Certifying the spin gap of a C₁₂H₁₀ hydrocarbon with two pentagons in the Hubbard model

The molecule is C₁₂H₁₀, with the SMILES C=CC=CC1=CC2=CC=CC2=C1. Its 12 carbons, numbered in that order, have one π orbital each, and the 13 bonds are 1–2–…–12, 5–12 and 7–11. The Hamiltonian is H = −t Σ hᵢⱼ + U Σ nᵢ↑nᵢ↓, where hᵢⱼ = Σσ (c†ᵢσ cⱼσ + h.c.) hops along a bond. Here t = 1 and U = 2, so energies are in units of t.

For 12 π electrons in this finite lattice model, E(S) is the lowest energy with total spin S. Which spin lies lowest, and by how much?

Bounds are rounded outwards (lower ones down, upper ones up). Gaps and ratios come from the rounded numbers.

The Hückel levels are −2.397, −1.807, −1.414, −1, −0.809, −0.282, 0, 0.601, 1.414, 1.655, 2 and 2.039, so 12 free electrons close a shell below a gap of 0.282. Atom by atom, the frontier orbitals are (0.47, 0.13, −0.44, −0.26, 0.36, 0.18, −0.31, 0.05, 0.33, 0.05, −0.31, 0.18) at −0.282 and (0, 0, 0, 0, 0, 0.50, 0, −0.50, 0, 0.50, 0, −0.50) at 0. The odd ring on atoms 5, 6, 7, 11 and 12 puts the graph outside Lieb's theorem. The table has the first four of the seven possible spins.

S | multiplets | free electrons | E(S) ≤ (Lanczos vector)
0 | 226,512 | −15.42 | −10.187
1 | 382,239 | −15.14 | −10.118
2 | 196,625 | −13.73 | −9.186
3 | 44,044 | −11.31 | −7.414

The trial states suggest Δ = E(1) − E(0) ≈ 0.069, but a positive lower bound on Δ needs a lower bound on E(1) above −10.187. We minimize ⟨H⟩ over moments for which ⟨A†B⟩ is a positive semidefinite matrix, and verify the dual solution in interval arithmetic. The sector enters as ⟨A†Z⟩ = 0 for Z = Σnᵢ − 12 and the total Sᶻ − S and S⁺, which annihilate a multiplet's top state. Moments are averaged over the symmetry (6↔12, 7↔11, 8↔10). Rung 0 draws A and B from 1, cᵢσ, nᵢ, nᵢ↑nᵢ↓, cᵢ↑cᵢ↓ and the spins Sᵢ, and each later rung adds a family, all together with adjoints, spin-rotated images and i ↔ j.

rung | added | moments | seconds | E(0) ≥ | E(1) ≥ | Δ ≥ | Δ ≤
0 | – | 309 and 564 | 0.8 | −15.208 | −15.037 | −4.850 | 5.090
1 | nᵢ↓cᵢ↑ on the 12 atoms | 432 and 810 | 1.3 | −11.093 | −10.752 | −0.565 | 0.975
2 | Sᶻᵢcⱼ↑ + S⁻ᵢcⱼ↓ on the 13 bonds | 887 and 1749 | 6.7 | −10.658 | −10.429 | −0.242 | 0.540
3 | Sᶻᵢcₖ↑ + S⁻ᵢcₖ↓ on the 17 pairs i, k two bonds apart | 1840 and 3844 | 41 | −10.487 | −10.325 | −0.138 | 0.369

No rung proves Δ > 0: the last leaves 0.207 between the bounds on E(1), which is 3.0 times the expected gap. The differences of each rung's two lower bounds, 0.341, 0.229 and 0.162 from rung 1 on, are only estimates. At rung 2, a rotation-invariant mixture with only ⟨S²⟩ ≥ 2 has 887 moments and gives E(1) ≥ −10.666, a loss of 0.237. Keeping Sᶻ = 1 but dropping the condition on S⁺ gives −10.430, a loss of 0.001.

Some uncertified moments at rung 3, beside the symmetry-averaged trial states', are:

moment | S = 0, optimum | S = 0, trial | S = 1, optimum | S = 1, trial
⟨Sᶻ₁⟩ | 0.000 | 0.000 | 0.149 | 0.146
⟨Sᶻ₂⟩ | 0.000 | 0.000 | −0.024 | −0.042
⟨Sᶻ₃⟩ | 0.000 | 0.000 | 0.112 | 0.132
⟨Sᶻ₄⟩ | 0.000 | 0.000 | 0.004 | −0.027
⟨Sᶻ₅⟩ | 0.000 | 0.000 | 0.069 | 0.091
⟨Sᶻ₆⟩ | 0.000 | 0.000 | 0.135 | 0.136
⟨Sᶻ₇⟩ | 0.000 | 0.000 | 0.045 | 0.043
⟨Sᶻ₈⟩ | 0.000 | 0.000 | 0.137 | 0.149
⟨h₁₂⟩ | 1.514 | 1.537 | 1.451 | 1.504
⟨h₂₃⟩ | 0.986 | 0.965 | 1.041 | 1.004
⟨h₃₄⟩ | 1.349 | 1.337 | 1.262 | 1.276
⟨h₄₅⟩ | 1.016 | 1.028 | 1.073 | 1.095
⟨h₅₆⟩ | 0.993 | 0.956 | 0.950 | 0.926
⟨h₆₇⟩ | 1.142 | 1.202 | 1.170 | 1.219
⟨h₇₈⟩ | 1.033 | 1.058 | 1.034 | 1.028
⟨h₇,₁₁⟩ | 0.794 | 0.589 | 0.726 | 0.695
electrons per orbital at −0.809 | 1.877 | 1.831 | 1.847 | 1.885
electrons per orbital at −0.282 | 1.279 | 1.043 | 1.049 | 1.001
electrons per orbital at 0.000 | 0.736 | 1.001 | 0.957 | 1.001
electrons per orbital at 0.601 | 0.126 | 0.133 | 0.178 | 0.124

For other values of U the first rungs give these lower bounds on Δ.

U | E(0) ≤ | E(1) ≤ | difference | rung 1 | rung 2
1 | −12.574 | −12.421 | 0.153 | −0.052 | 0.047
4 | −7.048 | −6.851 | 0.197 | −1.054 | −0.416
8 | −4.047 | −3.889 | 0.158 | −1.094 | −0.405
16 | −2.107 | −2.023 | 0.084 | −0.712 | −0.238